Enclosing the natural occupation numbers of sulfine

Sulfine, H₂CSO, has a symmetric H₂C–S unit in the yz plane, with z pointing from C to S, and O turned about z by τ from the +y side. It has C–H = 1.09 Å, C–S = 1.62 Å, S–O = 1.50 Å, ∠HCS = 119°, ∠CSO = 114° and τ = 0°. Ĥ is the Coulomb Hamiltonian of 14 electrons (18 more are frozen) in 10 orbitals: 9a′² 10a′² 11a′² 2a″² 12a′² 13a′² 3a″² of Hartree–Fock (RHF) in cc-pVDZ, and the lowest 3 of the 5 virtual combinations closest to the STO-3G space. Its rounded integrals define a finite-basis problem, not the continuum one. Energies are in mEh, with totals counted from E(RHF) = −511.333 Eh. The Fock levels are 9a′ −813, 10a′ −663 (47% on C), 11a′ −623 (38% on O), 2a″ −560 (47% on S), 12a′ −534 (51% on O), 13a′ −422 (62% on O), 3a″ −370 (45% on C), 4a″ 132 (47% on C), 14a′ 439 (42% on S) and 15a′ 495 (41% on S). Percentages are uncertified weights of orbitals on sets of like atoms and, below, of vectors in excitations i → a of the RHF determinant (only the largest are listed).

ψ is the lowest of 2528 ¹A′ states (in Cs), and n₁ ≥ … ≥ n₁₀ are the eigenvalues of its spin-summed one-electron density matrix. Given sharp floors L under its energy and β under the next level, bound them from the energies E and occupations of trial states φ: configuration interaction truncated by excitation rank. Bounds are rounded outwards. Widths are taken from the printed bounds; other table entries, intermediate steps and diagnostics use unrounded values.

As an exception, sums of occupations come from their rounded bounds. The margin (±) from Weyl's inequality is rounded up.

The second ¹A′ level (66% 3a″ → 4a″), rounded down, is β = 216. A verified Cholesky factorization of Ĥ − β plus a rank-one term proves that only ψ lies below it (this step needs the whole matrix, and is not timed below). A converged Temple bound gives L ≈ −71.4942. By Eckart, the angle between φ and ψ has sin²θ ≤ (E − L)/(β − L). Half of any orbital's occupation is a probability, sin²α, and no measurement separates two states by more than their angle, so α moves by at most θ. By min–max this holds for each n_k.

CISD lies 4.7532 above L, so θ ≤ arcsin √(4.7532/287.494) ≈ 0.1290. Its n₈ = 0.0873 has α = 0.2105, so ψ's lies between 2 sin²(0.2105 − θ) and 2 sin²(0.2105 + θ), in [0.013, 0.222]. Its n₇ = 1.9262 has α = 1.3774, so ψ's lies between 2 sin²(1.3774 − θ) and 2 sin²(1.3774 + θ), in [1.799, 1.992]. Weyl's inequality with the trace distance gives only n₈ = 0.0873 ± 0.258, which does not even prove it positive. The last column divides by the uncertified true n₈ = 0.103.
φ | dimension | ms to find φ | E − L | θ ≤ | true θ (uncertified) | n₇ of φ | of ψ | n₈ of φ | of ψ | width/n₈
RHF | 1 | <0.1 | 71.5 | 0.523 | 0.28 | 2 | [1.502, 2] | 0 | [0, 0.498] | 4.8
CISD | 136 | 1 | 4.75 | 0.129 | 0.053 | 1.9262 | [1.799, 1.992] | 0.0873 | [0.013, 0.222] | 2.0
CISDT | 604 | 20 | 1.43 | 0.0707 | 0.026 | 1.9187 | [1.853, 1.966] | 0.0985 | [0.046, 0.169] | 1.2
CISDTQ | 1528 | 340 | 0.0612 | 0.0146 | 0.0043 | 1.9144 | [1.902, 1.926] | 0.1032 | [0.090, 0.117] | 0.26
CISDTQ5 | 2268 | 1600 | 0.00439 | 0.00391 | 0.0011 | 1.9142 | [1.9110, 1.9174] | 0.1034 | [0.0999, 0.1069] | 0.068

With CISDTQ5's θ ≤ 0.00391:
occupation | φ's natural orbital | in φ | α | in ψ
n₁ | 85% 10a′ | 1.9985 | 1.5434 | [1.99803, 1.99890]
n₂ | 77% 9a′ | 1.9971 | 1.5325 | [1.9964, 1.9977]
n₃ | 50% 11a′ | 1.9955 | 1.5236 | [1.9947, 1.9963]
n₄ | 81% 13a′ | 1.9874 | 1.4913 | [1.9861, 1.9886]
n₅ | 97% 2a″ | 1.9840 | 1.4813 | [1.9825, 1.9854]
n₆ | 59% 12a′ | 1.9794 | 1.4690 | [1.9777, 1.9809]
n₇ | 97% 3a″ | 1.9142 | 1.3622 | [1.9110, 1.9174]
n₈ | 100% 4a″ | 0.1034 | 0.2294 | [0.0999, 0.1069]
n₉ | 99% 14a′ | 0.0235 | 0.1087 | [0.0218, 0.0253]
n₁₀ | 99% 15a′ | 0.0170 | 0.0923 | [0.0155, 0.0185]

The weak occupations, from n₈ on, add up to [0.137, 0.151], while 14 less the others gives [0.134, 0.154]. Between 0.02 and 1.98, a common rule for choosing active orbitals, lie n₇ to n₉, and n₆ remains undecided. Lowering L by 0.1 would widen n₈ to [0.087, 0.121], by 1 to [0.057, 0.162] and by 10 to [0.004, 0.324].

Varying C–S, with new orbitals, CISDTQ5 gives:
C–S | E − L | β − L | θ ≤ | n₇ of φ | of ψ | n₈ of φ | of ψ
1.40 Å | 0.00294 | 332 | 0.00298 | 1.9501 (3a″) | [1.9482, 1.9520] | 0.0650 (4a″) | [0.0629, 0.0672]
1.62 Å | 0.00439 | 287 | 0.00391 | 1.9142 (3a″) | [1.9110, 1.9174] | 0.1034 (4a″) | [0.0999, 0.1069]
1.90 Å | 0.0277 | 229 | 0.0110 | 1.8580 (3a″) | [1.846, 1.870] | 0.1624 (4a″) | [0.150, 0.175]
2.20 Å | 0.0595 | 152 | 0.0199 | 1.7769 (3a″) | [1.751, 1.802] | 0.2436 (4a″) | [0.218, 0.271]
2.60 Å | 0.0194 | 49 | 0.0198 | 1.6129 (3a″) | [1.581, 1.644] | 0.4142 (4a″) | [0.382, 0.447]

So n₈ rises at each step from 1.40 Å to 2.60 Å.